A moment bootstrap for the extended Hubbard model on the Laves graph at n = 1

Spin-½ electrons move on an infinite three-dimensional lattice with sites A, B, C and D in each cell. Each cell's bonds, with the far end's cell offset in brackets, are A–B, A–C, A–D, B–C(1,0,0), C–D(0,1,0), D–B(0,0,1). Each site has three bonds.

  H = Σ_bonds [−t T_ij + V q_i q_j] + Σ_sites (U/2) q_i²,

with T_ij = Σ_σ (c†_iσ c_jσ + h.c.) and q_i = n_i − 1. Here t = 1, V = 3 and U = 12. There is n = 1 electron per site, and e is the ground-state energy per site. Which families of operators raise the lower bound on e most?

Bounds on e are rounded outwards (lower ones down, upper ones up). Gaps and percentages come from the rounded bounds.

For any operators O_a, the matrix ⟨O_a† O_b⟩ is positive semidefinite. The expectation values (moments) of a ground state averaged over the symmetries of H, particle–hole included, obey this. So the least energy of all symmetric moments that do, and that have the given density, is a lower bound, which a sum of squares certifies. Sites are named by position, so B100 is site B of cell (1,0,0). The equation of motion
  [c↑(A000), H] = 12(n↓(A000) − ½) c↑(A000) − [c↑(B000) + c↑(C000) + c↑(D000)] + 3 [q(B000) + q(C000) + q(D000)] c↑(A000)
suggests which O to try.

Positive density matrices on single bonds, kept throughout, give e ≥ −2.3424. At that optimum the amplitudes g = ⟨c†_i↑ c_j↑⟩ around a site have Σg² = 3 × 0.485² ≈ 0.706, above Pauli's limit ⟨n↑⟩(1 − ⟨n↑⟩) = 0.500 × 0.500 ≈ 0.250. Operators are taken from windows: those of radius 0 to 3, counted in bonds, around the sites A000 B000 hold 2, 6, 14 and 30 sites. Taking as O every c_i and c†_i in the largest window gives −1.4674. That optimum has Σg² = 3 × 0.263² ≈ 0.208. The site is empty, spin up, spin down or doubly occupied with probabilities 0.037, 0.463, 0.463 and 0.037, for which Cauchy–Schwarz allows 0.463(√0.037 + √0.037)² ≈ 0.069, so no state has these moments. Adding b_iσ = (2n_i,−σ − 1)c_iσ gives −1.0247. With windows of radius 0, 1, 2 and 3 this bound is −2.3424, −1.1375, −1.0639 and −1.0247.

Upper bounds come from trial states. Uncorrelated sites, filled at random so as to minimize just the on-site terms, have energy 0. A Hartree–Fock state in a doubled cell (local spins up to 0.47, hardly any net spin) gives e ≤ −0.3204. Separate rods holding 5/6 of the bonds, in matrix-product states of bond dimension 120, give e ≤ −0.3266. A gap is the distance from a lower bound to −0.3266, relative to the energy 0.3266 gained over the uncorrelated sites.

Each round now tries every remaining family and keeps the best. One-site operators fill the window of radius 3, and the others that of radius 2, which has 13 bonds. Here a pair i, j is a bond; a triple i, j, k is any three connected sites; S is the spin. Adjoints and all spin components are included. The 4-site ρ is the density matrix of the sites A000 B000 C000 D000. A ground state also has ⟨[H, O]⟩ = 0, which is tried for number-conserving O of low degree whose equation needs no new moments. Trials above a size limit were skipped. Each entry is the rise of the rounded lower bound, in percent of the distance 0.6981 from −1.0247 to the upper bound, and 0 stands for anything under 0.05.
family | new moments at first | round 1 | round 2 | round 3 | round 4 | round 5 | round 6
{n_i, n_i², S_i, c†_i c_j} | 153 | 54.7 | 0 | 2.0 | 1.3 | 0.3 | 0.1
{c_i c_i, c_i c_j} | 51 | 0 | 0.7 | 0 | 0 | 0 | 0
q_i c_j | 72 | 64.4 | 4.5 | 3.9 | 2.6 | kept | kept
S_i c_j | 92 | 27.6 | 6.1 | kept | kept | kept | kept
c†_i c_j c_j | 72 | 4.2 | 1.0 | 0.3 | 0.1 | 0.5 | kept
S_i S_j | 35 | 0 | 0 | 0 | 0 | 0 | 0
q_i q_j | 13 | 0 | 0 | 0 | 0 | 0 | 0
S_i b_j | 92 | 27.6 | 2.9 | 5.2 | kept | kept | kept
c†_i c_j c_k | 749 | 7.0 | 1.1 | 0.9 | 0.9 | not tried | not tried
4-site ρ | 105 | 69.0 | kept | kept | kept | kept | kept
⟨[H, O]⟩ = 0 | 0 | no equations | 0.4 | 0.3 | 0 | 0 | 0
Once S_i c_j is in, the gain from {n_i, n_i², S_i, c†_i c_j} grows from 0% to 2.0%. Most of what q_i c_j offered in round 1 is also supplied by 4-site ρ. Most of what {n_i, n_i², S_i, c†_i c_j} offered in round 1 is also supplied by 4-site ρ.

In the ladder each row adds to those above it. The last columns are some uncertified means at one optimum. Sums and limits use their unrounded values.
added | moments | largest matrix | seconds for this solve alone | lower bound | gap | q_i² | T_ij | q_i q_j | S_i·S_j | Σg² | its Cauchy–Schwarz limit
bonds only | 7 | 4 | <0.1 | −2.3424 | 617% | 0.379 | 1.940 | −0.379 | −0.466 | 0.706 | 0.235
c_i | 24 | 30 | <0.1 | −1.4674 | 349% | 0.075 | 1.053 | −0.075 | −0.694 | 0.208 | 0.069
b_i | 55 | 60 | <0.1 | −1.0247 | 214% | 0.261 | 0.945 | −0.261 | −0.363 | 0.167 | 0.193
4-site ρ | 160 | 60 | 0.2 | −0.5427 | 66% | 0.133 | 0.712 | −0.061 | −0.317 | 0.095 | 0.115
S_i c_j | 248 | 86 | 0.2 | −0.5003 | 53% | 0.139 | 0.660 | −0.076 | −0.316 | 0.082 | 0.120
S_i b_j | 392 | 112 | 0.5 | −0.4639 | 42% | 0.137 | 0.622 | −0.078 | −0.316 | 0.073 | 0.118
q_i c_j | 516 | 138 | 1 | −0.4455 | 36% | 0.107 | 0.576 | −0.050 | −0.349 | 0.062 | 0.095
c†_i c_j c_j | 668 | 164 | 2 | −0.4420 | 35% | 0.104 | 0.572 | −0.046 | −0.350 | 0.061 | 0.093
{n_i, n_i², S_i, c†_i c_j} | 814 | 164 | 2 | −0.4411 | 35% | 0.101 | 0.569 | −0.043 | −0.351 | 0.061 | 0.091
all the others at once | 2300 | 272 | 20 | −0.4263 | 31% | 0.093 | 0.555 | −0.034 | −0.344 | 0.058 | 0.084
A spin with three neighbours has Σ_j S_i·S_j ≥ −1.25. In the row 'b_i', a site holds a spin with probability 0.738, which allows −0.923, yet the sum is −1.090. The later rows respect this to 0.01.

From the bound −0.4411 after round 6, leaving out c_i costs 0.0609; b_i costs 0.0423; S_i c_j costs 0.0274; S_i b_j costs 0.0175; q_i c_j costs 0.0131; 4-site ρ costs 0.0115; c†_i c_j c_j costs 0.0022; {n_i, n_i², S_i, c†_i c_j} costs 0.0009.

The gap 0.0997 of the best bound splits among the terms of H by the difference of their uncertified means:
term | coefficient per site | mean in the bound | in the best trial state | part of the gap
q_i² | 6 | 0.09281 | 0.06269 | −0.1807
T_ij | −1.5 | 0.55482 | 0.40723 | 0.2214
q_i q_j | 4.5 | −0.03353 | −0.02043 | 0.0590

Result: −0.4263 ≤ e ≤ −0.3266, a gap of 31%. The best mean-field energy found, −0.3204, is too high by 0.0062 to 0.1059.